One biased qubit and two modes with anisotropic and transverse coupling

With Pauli matrices X, Y, Z and untruncated oscillators a and b, in units of a's quantum,
H = 0.1X + 0.5Z + a†a + 0.5b†b + [(0.6X + 0.3iY)a† + h.c.] + X(b + b†).
Bound the ground energy E from below, by sums of squares and by constraints on the ground state's moments.

Bounds are rounded outwards (lower ones down, upper ones up). Gaps and percentages come from the printed numbers, unless stated otherwise.

H is real. A Ritz state with up to 25 quanta gives E ≤ −2.50115881, which is S ≈ 1.99 below the uncoupled level at −0.510. Dropping the squares A†A with A = 0.6X + 0.3iY + a and 0.5A†A with A = 2X + b leaves −2.45 + 0.1X + 0.86Z, so E ≥ −3.3158, a gap of 0.41 S.

Any other squares A†A may be dropped too, if what remains acts on the qubit alone. Letting A combine a, a†, b, b† and qubit operators of the same symmetry gives −2.6517, closing 82% of that gap. Further terms in A, the best pair first, with the runners-up in brackets:
Zb and Zb†: −2.5348, 96% closed (in their place, the pair with Za would reach about −2.5623 and that with iYa −2.6380).
iYb and iYb†: −2.5112, 99% closed (in their place, the pair with Xb would reach about −2.5246 and that with Xa −2.5301).

Pruned and rounded, such a certificate is H = R + Σ Qᵢⱼvᵢ†vⱼ, with Q positive semidefinite and given by its lower triangle:
v = (X, iY, a, a†, iYb, iYb†, Zb, Zb†),
Q = [0.398; −0.25, 2.011; 0.551, 0.135, 0.97; 0.049, −0.165, 0, 0.03; 0.036, −0.206, −0.032, 0.032, 0.036; −0.036, 0.206, 0.032, −0.032, −0.036, 0.036; −0.057, 0.77, 0.046, −0.033, −0.05, 0.05, 0.353; −0.057, 0.23, 0.033, −0.046, −0.05, 0.05, 0.036, 0.075].
Expanding reproduces H's terms with oscillators, for example:
Xa: 0.551 + 0.049 = 0.6
iYa: −0.135 − 0.165 = −0.3
Xb: 0.77 + 0.23 = 1
a†a: 0.97 + 0.03 = 1
b†b: 0.036 + 0.036 + 0.353 + 0.075 = 0.5
b: −0.206 + 0.206 = 0
iYb: 0.057 − 0.057 = 0
Zb: −0.036 + 0.036 = 0
b²: −0.036 + 0.036 = 0
iYab: −0.032 + 0.032 = 0
What remains is R = −2.55, so E ≥ −2.55. This short version closes 94% of the first gap.

Allowing every A that is linear in the oscillators is the same as minimizing ⟨H⟩ over moments of degree 2 with all ⟨A†A⟩ ≥ 0, and gives −2.5089. An eigenstate also has ⟨[H, O]⟩ = 0, which that optimum violates. Of the most violated cases, these four gain most, with shares from unrounded bounds:
[H, Xb] = −1 − 0.5Xb + iYb − 0.6(Zab − Za†b) has the mean 0.064. Imposed alone, it closes 45% of what is left.
[H, Zb] = −iY − 0.2iYb − 0.5Zb + 0.6(Xab − Xa†b) − 1.2i(Yab + Ya†b) − 2i(Yb² + Yb†b) has the mean 0.14. Imposed alone, it closes 19% of what is left.
[H, Xa] = −0.6 + 0.3Z − Xa + iYa − 0.6(Za² − Za†a) has the mean 0.032. Imposed alone, it closes 7.8% of what is left.
[H, Za] = −0.3X − 0.6iY − 0.2iYa − Za + 0.6(Xa² − Xa†a) − 1.2i(Ya² + Ya†a) − 2i(Yab + Yb†a) has the mean 0.063. Imposed alone, it closes 4.5% of what is left.
A ground state has ⟨O†[H, O]⟩ ≥ 0 as well, since O cannot lower its energy. The cases that limit the fourth moments are
O = a²: ⟨1.2Xa†²a + 0.6iYa†²a + 2a†²a²⟩ ≤ 0.
O = ab: ⟨Xa†b†a + 0.6Xa†b†b + 0.3iYa†b†b + 1.5a†b†ab⟩ ≤ 0.
O = b²: ⟨2Xb†²b + b†²b²⟩ ≤ 0.

In the table O runs over the products whose commutator fits the degree, and ⟨Oᵢ†[H, Oⱼ]⟩ is a positive matrix.
constraints | moments | lower bound | gap/S | time
degree 2: squares | 32 | −2.5089 | 0.0039 | 10 ms
and [H, O] | 32 | −2.50183 | 3.4e-4 | 20 ms
and O†[H, O] | 32 | −2.50182 | 3.3e-4 | 30 ms
degree 4: squares alone | 145 | −2.5089 | 0.0039 | 80 ms
and O†[H, O] for O = a², ab, b² | 145 | −2.50190 | 3.7e-4 | 60 ms
and [H, O] | 145 | −2.501215 | 2.8e-5 | 80 ms
and O†[H, O] | 145 | −2.50115886 | 2.5e-8 | 0.2 s
Squares of degree 4 alone gain nothing, as their quartic terms cannot cancel. The solver's residuals are bounded with the ground state's ‖aᵏψ‖ ≤ 0.9ᵏ and ‖bᵏψ‖ ≤ 2ᵏ, which follow from taking those powers for O. Maximizing ⟨H⟩ under the last row's constraints gives E ≤ −2.30 with no trial state.

With ⟨H⟩ held below the Ritz bound, the sixth row encloses these moments of the equal mixture of ground states:
moment | first row's optimum (uncertified) | proved
⟨X⟩ | −0.876 | [−0.990, −0.987]
⟨Z⟩ | −0.133 | [−0.1192, −0.1189]
⟨Xa⟩ | −0.596 | [−0.5928, −0.5926]
⟨iYa⟩ | 0.050 | [0.0382, 0.0384]
⟨Xb⟩ | −1.948 | [−1.9601, −1.9595]
⟨a²⟩ | 0.343 | [0.3440, 0.3442]
⟨a†a⟩ | 0.358 | [0.3539, 0.3541]
⟨b†b⟩ | 3.860 | [3.913, 3.915]